Counting the levels of FO¹⁶⁺ under −8 at R = 2

An electron in ℝ³ has H = −½Δ − 9/r_A − 8/r_B in atomic units, with A and B fixed 2 apart. How many states, not counting spin, lie below E = −8?

Intervals for energies are rounded outwards (lower ends down, upper ends up). The percentage comes from the printed numbers.

The united atom, of charge 17, has n < 17/4 there, or 1 + 4 + 9 + 16 = 30 states. The classical phase space holds 17.0. None of this is a proof.

With ξ = (r_A+r_B)/2, η = (r_B−r_A)/2 and axial angular momentum ±m, 2r_Ar_B(H + 8) splits into
X = −∂(ξ²−1)∂ + m²/(ξ²−1) + 16(ξ²−1) − 34ξ and Y = −∂(1−η²)∂ + m²/(1−η²) + 16(1−η²) − 2η.
Its positive prefactor keeps the number of negative directions, so each pair of eigenvalues with αᵢ + βⱼ < 0 is one level under −8, whose united-atom name has l = j+m and n = i+l+1. On Laguerre and Legendre series X and Y are diagonal plus squares. Dropping all squares gives αᵢ ≥ 8(2i+m+1) − m²/4 − 47.8125 and βⱼ ≥ l(l+1) − 2. Keeping the squares among the first N and L coefficients raises these floors, and setting the other coefficients to zero gives ceilings. That brackets the number of levels at each m:
N | L | m=0 | m=1 | m=2 | m≥3 | states | time
0 | 0 | 0–14 | 0–9 | 0–4 | 0–2 | 0–44 | 1 ms
2 | 3 | 5–13 | 3–6 | 1–2 | 0 | 13–29 | 6 ms
3 | 5 | 8–10 | 3–4 | 1 | 0 | 16–20 | 8 ms
4 | 7 | 8 | 3 | 1 | 0 | 16 | 10 ms

Here are the eigenvalues, each certified to a unit in its last place, and the last β with which each α has a negative sum. All of them grow with m, so the first empty m ends the list.
m = 0: α = −30.2, −18.1, −1.7, …; β = 5.2, 8.6, 16.0, 20.5, 28.4, 38.2, …. −30.2 pairs up to 28.4 (1sσ to 5gσ); −18.1 pairs up to 16.0 (2sσ to 4dσ).
m = 1: α = −25.5, −10.9, …; β = 12.2, 15.0, 21.4, 28.7, …. −25.5 pairs up to 21.4 (2pπ to 4fπ).
m = 2: α = −20.5, −3.7, …; β = 18.7, 22.3, …. −20.5 pairs up to 18.7 (3dδ).
m = 3: α = −15.2, …; β = 25.8, …. No sum is negative.
That makes exactly 8 + 2×(3 + 1) = 16 states.

Compared with the united atom, 5gσ has sunk below −8 while 3sσ, 3pπ, 4sσ, 4pσ, 4pπ, 4dπ, 4dδ, 4fδ and 4fφ have risen above −8. The last level in is 3dδ, in [−8.45, −8.44], and the first out is 3pπ, in [−7.70, −7.69]. Phase space was 6.3% too high.

At R = 1, X's last terms become 4(ξ²−1) − 17ξ, and Y's 4(1−η²) − η.
m = 0: α = −18.68, −12.74, −4.04, 7.39, …; β = 2.07, 3.79, 8.09, 14.01, 22.01, …. −18.68 pairs up to 14.01 (1sσ to 4fσ); −12.74 pairs up to 8.09 (2sσ to 4dσ); −4.04 pairs up to 3.79 (3sσ, 4pσ).
m = 1: α = −17.7, −9.5, 0.9, …; β = 5.0, 8.3, 14.2, 22.1, …. −17.7 pairs up to 14.2 (2pπ to 4fπ); −9.5 pairs up to 8.3 (3pπ, 4dπ).
m = 2: α = −16.2, −6.2, …; β = 9.4, 14.6, 22.4, …. −16.2 pairs up to 14.6 (3dδ, 4fδ).
m = 3: α = −14.3, …; β = 15.5, …. No sum is negative.
That makes exactly 9 + 2×(5 + 2) = 23 states. From R = 2, the list gains 3pπ, 3sσ, 4fδ, 4dπ and 4pσ but loses 5gσ.

At R = 4, X's last terms become 64(ξ²−1) − 68ξ, and Y's 64(1−η²) − 4η.
m = 0: α = −55.6, −28.0, 4.0, …; β = 11.2, 18.7, 39.2, 45.4, 60.4, …. −55.6 pairs up to 45.4 (1sσ to 4fσ); −28.0 pairs up to 18.7 (2sσ, 3pσ).
m = 1: α = −43.0, −13.0, …; β = 26.4, 33.3, 51.7, …. −43.0 pairs up to 33.3 (2pπ, 3dπ).
m = 2: α = −30.1, …; β = 41.5, …. No sum is negative.
That makes exactly 6 + 2×(2) = 10 states. From R = 2, the list loses 3dδ, 4fπ, 4dσ and 5gσ.